Second-order perturbation theory made rigorous: a lower bound on the ⁴P energy of Ag⁴⁰⁺

In Ag⁴⁰⁺, N = 7 electrons move around a fixed nucleus of charge Z = 47. In atomic units their nonrelativistic Hamiltonian is H = Σ h_i + Σ 1/r_ij, with h = −½∇² − Z/r and the second sum over the 21 pairs. We bound E, the lowest energy with total spin S = 3/2, orbital angular momentum L = 1 and even parity, in the continuum and not just in a basis set. H conserves those and the z components of S and L, so we fix them all. States and levels of H always mean those of this sector. Working is shown rounded, but the final bounds have been verified in interval arithmetic from the exact integrals. Bounds on E are rounded outwards, and the windows between them come from the printed numbers. Some other working uses unrounded values, so its last digits may not match, and a number printed as zero may only be small.

Shells and pairs
The levels of h are −Z²/2n², which is −1104.5 for the K shell (1s) and −276.125 for the L shell (2s and 2p). Call everything orthogonal to them external, or X. There h ≥ −Z²/18 = −122.7. The lowest occupation of the shells is K²L⁵, with a one-electron energy of −(13/8)Z² = −3589.625. Its only ⁴P term comes from the configuration 1s² 2s 2p⁴. Call it Φ. Here are the hydrogenic pair states ψ, with the mean number of pairs that Φ has in each. The last column is the squared norm of the part of ψ/r₁₂ in which both electrons are external.
pair | number | ⟨r₁₂⟩ | ⟨1/r₁₂⟩ | both external
1s² ¹S | 1 | 0.04654 | 29.38 | 423
1s2s ¹S | 1/2 | 0.1313 | 10.90 | 80.3
1s2s ³S | 3/2 | 0.1332 | 8.833 | 2.18
1s2p ¹P° | 2 | 0.1087 | 12.21 | 41.7
1s2p ³P° | 6 | 0.1145 | 10.61 | 9.68
2s² ¹S | 0 | 0.1801 | 7.068 | –
2s2p ¹P° | 1/2 | 0.1431 | 8.996 | 28.3
2s2p ³P° | 7/2 | 0.1895 | 6.242 | 3.52
2p² ¹S | 1/3 | 0.1454 | 10.19 | 72.5
2p² ³P | 4 | 0.1536 | 7.711 | 7.97
2p² ¹D | 5/3 | 0.1503 | 8.702 | 28.4
The pairs 2s² ¹S and 2p² ¹S have the same symmetry. The element between them is 0.04016 for r₁₂.

The upper bound
Summed over the pairs, the repulsion is 29.38 + (1/2)·10.90 + (3/2)·8.833 + 2·12.21 + 6·10.61 + (1/2)·8.996 + (7/2)·6.242 + (1/3)·10.19 + 4·7.711 + (5/3)·8.702 = 211.2, so the hydrogenic state has the energy −3378.4. With Z − q in place of Z in its orbitals, it has −(13/8)(Z² − q²) + 4.495(Z − q). That is least at q = 1.38, and gives E ≤ −3381.4. Hydrogenic orbitals with the separate charges 46.6 for 1s, 45.3 for 2s and 44 for 2p, made orthogonal in order of n, give E ≤ −3383.6.

Floors under the other states
Bazley's inequality says that 1/r₁₂ ≥ Π(Π r₁₂ Π)⁻¹Π for any projector Π on pair states. For each pair we may choose Π according to where the other electrons are, since that commutes with everything that acts on the pair. Take Π to project on the KK, KL or LL pair states, whichever makes the number of K electrons 2. The resulting Hamiltonian conserves the occupation of the shells. With two K electrons, each pair within the K and L shells keeps a repulsion of 1/⟨r₁₂⟩. The exception is 2s² ¹S with 2p² ¹S, whose 2 × 2 matrix has to be inverted. That gives them 5.917 and 7.331, with −1.635 between them. All other pairs keep nothing.

In K²L⁴X, the K and L electrons must have spin 1 or 2. Of such terms, 1s² 2s² 2p² with 1s² 2p⁴ ³P keeps the least repulsion, 21.49 + 7.617 + 3·7.506 + 9.201 + 3·8.734 + 5.917 + 6.987 + 3·5.277 + 6.511 = 122.3 in 1s² 2s² 2p², likewise 131.9 in 1s² 2p⁴, and −0.9 between them. The lower eigenvalue of that matrix is 122.2. In the same way, each other occupation that occurs in the sector has a floor under its energy.
occupation | one-electron energy ≥ | lowest term | repulsion kept | floor
K²L⁴X | −3436.2 | 1s² 2s² 2p² with 1s² 2p⁴ ³P | 122.2 | −3314.0
K²L³X² | −3282.8 | 1s² 2s² 2p with 1s² 2p³ ²P° | 86.4 | −3196.4
KL⁶ | −2761.2 | – | 0 | −2761.2
KL⁵X | −2607.8 | – | 0 | −2607.8
KL⁴X² | −2454.4 | – | 0 | −2454.4
L⁶X | −1779.5 | – | 0 | −1779.5
L⁵X² | −1626.1 | – | 0 | −1626.1
Of the remaining occupations that symmetry doesn't rule out, K²L²X³ has the lowest floor, −3072.3.
Φ itself keeps a repulsion of 168.9, for an energy of −3420.7. So far, then, E ≥ −3420.8.

Treating Φ exactly
We needn't give up any repulsion in Φ. Let μ = ⟨Φ|H|Φ⟩ = −3378.4, and let R = (H − μ)Φ be the residual. Divide the states orthogonal to Φ into parts, such that H is at least the operator that equals μ + g_c on part c, and let w_c be the squared norm of R in that part. For a state aΦ + Σ χ_c, completing the square in each χ_c gives
⟨H − μ + x⟩ ≥ x|a|² + Σ [2 Re(a⟨χ_c|R⟩) + (x + g_c)|χ_c|²] ≥ [x − Σ w_c/(x + g_c)]|a|².
So E ≥ μ − x whenever every x + g_c is positive and x ≥ Σ w_c/(x + g_c). This is the Feshbach–Schur, or Löwdin, bound. Each gap g_c is a floor less μ.

Since Φ is an eigenstate of Σ h_i, R is just the part of (Σ 1/r_ij)Φ that is orthogonal to Φ. Its weight in K²L³X² is (1/2)·28.3 + (7/2)·3.52 + (1/3)·72.5 + 4·7.97 + (5/3)·28.4 = 130. Its weight in K²L⁴X can be estimated from the spherical mean Y(r) of the potential that an outer electron feels from the others. The external part of Y times its orbital has a squared norm of ⟨Y²⟩ less the part within K and L, which is 2946 − 2621 = 325 for 2s and 3452 − 3142 = 310 for 2p. That adds up to 1566 over the outer electrons, and with exchange and the other moves it is 1311. Its whole squared norm is the variance σ² = 2319, and the lowest gap is g = 64.3. Temple's inequality would give x = σ²/g = 36.0. Our inequality with a single part needs x(x + 64.3) = 2319, or x = 25.7. But not all of R lies at the lowest floor. With one part for each occupation, x = 17.5:
part | weight w | gap g | w/(x + g)
K²L⁴X | 1311 | 64.3 | 16.0
K²L³X² | 130 | 182.0 | 0.7
KL⁶ | 46.5 | 617.1 | 0.1
KL⁵X | 213 | 770.5 | 0.3
KL⁴X² | 185 | 923.9 | 0.2
L⁶X | 11.0 | 1599 | 0.0
L⁵X² | 423 | 1752 | 0.2

Step 1
We can divide a part further by the hydrogenic shell n of its external electrons, counting the continuum as n = ∞. Beyond shell n, each has h ≥ −Z²/2(n + 1)². At each step we try separating the next shell wherever we can, as far as n = 4 for one external electron and n = 3 for two.

Fixing the angular momentum l of a lone external electron fixes the parity of the others and limits their L, which can rule out their lowest term. In each part of K²L⁴X that isn't yet divided by l, we try separating the l with the most weight among those that would raise the floor.

The Hamiltonian H′ behind the floors discards D = H − H′ ≥ 0, whose mean in Φ is Δ = 211.2 − 168.9 = 42.3. With P = |Φ⟩⟨Φ|, our bound amounts to dropping (1 − P)D(1 − P). If we drop (1 − τP)D(1 − τP) instead, R is multiplied by τ, and Φ loses (1 − τ)²Δ. Writing s = Σ w_c/(x + g_c), the condition becomes x ≥ (1 − τ)²Δ + τ²s, which at the best τ is x ≥ sΔ/(s + Δ).

Of the seven divisions that we try, we list the best two.
try | x falls by
separate n = 3 in K²L⁴X | 3.7
separate l = 1 in K²L⁴X | 0.4
use the discarded repulsion | 4.6
So we use the discarded repulsion. Then x = 12.8, with s = 18.4.

Step 2
Of the seven divisions that we try, we list the best three.
try | x falls by
separate n = 3 in K²L⁴X | 2.2
separate l = 1 in K²L⁴X | 0.2
separate n = 3 in K²L³X² | 0.1
So we separate n = 3 in K²L⁴X. Then x = 10.6, with:
part | weight w | gap g | w/(x + g)
K²L⁴X with n = 3 for X | 451 | 64.3 | 6.0
K²L⁴X with n ≥ 4 for X | 860 | 118.0 | 6.7

Step 3
The floors don't need any repulsion in Φ. So where Π would put a pair's electron back in the L shell to make K²L⁵, we can instead project on pairs with that electron in shell n = 3. The largest eigenvalue of r₁₂ is under 13.62/Z with a K partner and 16.81/Z with an L partner, so that shell's floor in K²L⁴X rises by 47(2/13.62 + 4/16.81) = 18.1. But Φ then keeps only its KK repulsion, so Δ grows to 189.8.

Of the eight divisions that we try, we list the best three.
try | x falls by
separate l = 1 in K²L⁴X with n = 3 for X | 0.1
separate n = 4 in K²L⁴X | 0.5
separate n = 3 in K²L³X² | 0.1
let the n = 3 electron of K²L⁴X feel the repulsion | −1.4
So we separate n = 4 in K²L⁴X. Then x = 10.1, with:
part | weight w | gap g | w/(x + g)
K²L⁴X with n = 4 for X | 127 | 118.0 | 1.0
K²L⁴X with n ≥ 5 for X | 733 | 142.9 | 4.8

Step 4
Of the eight divisions that we try, we list the best three.
try | x falls by
separate l = 1 in K²L⁴X with n = 3 for X | 0.1
separate l = 1 in K²L⁴X with n ≥ 5 for X | 0.0
separate n = 3 in K²L³X² | 0.1
let the n = 3 electron of K²L⁴X feel the repulsion | −1.2
We keep a try only if it lowers x by at least 0.2, before rounding. Here none does, so we stop.

The proof
Take x = 10.2. The lowest gap of any state is 64.3, so every x + g_c is positive, and Σ w_c/(x + g_c) = 451.15/74.536 + 126.53/128.23 + 733.13/153.08 + 129.78/192.20 + 46.531/627.33 + 212.70/780.73 + 184.95/934.14 + 10.997/1609.1 + 423.21/1762.5 = 13.30. With Δ = 42.35, that makes sΔ/(s + Δ) = 10.12 ≤ x. So E ≥ μ − 10.2, with μ ≥ −3378.4.

Result
−3388.6 ≤ E ≤ −3383.6. The window of 5.0 is 2.4% of the hydrogenic state's repulsion, where Bazley's inequality alone left 37.2.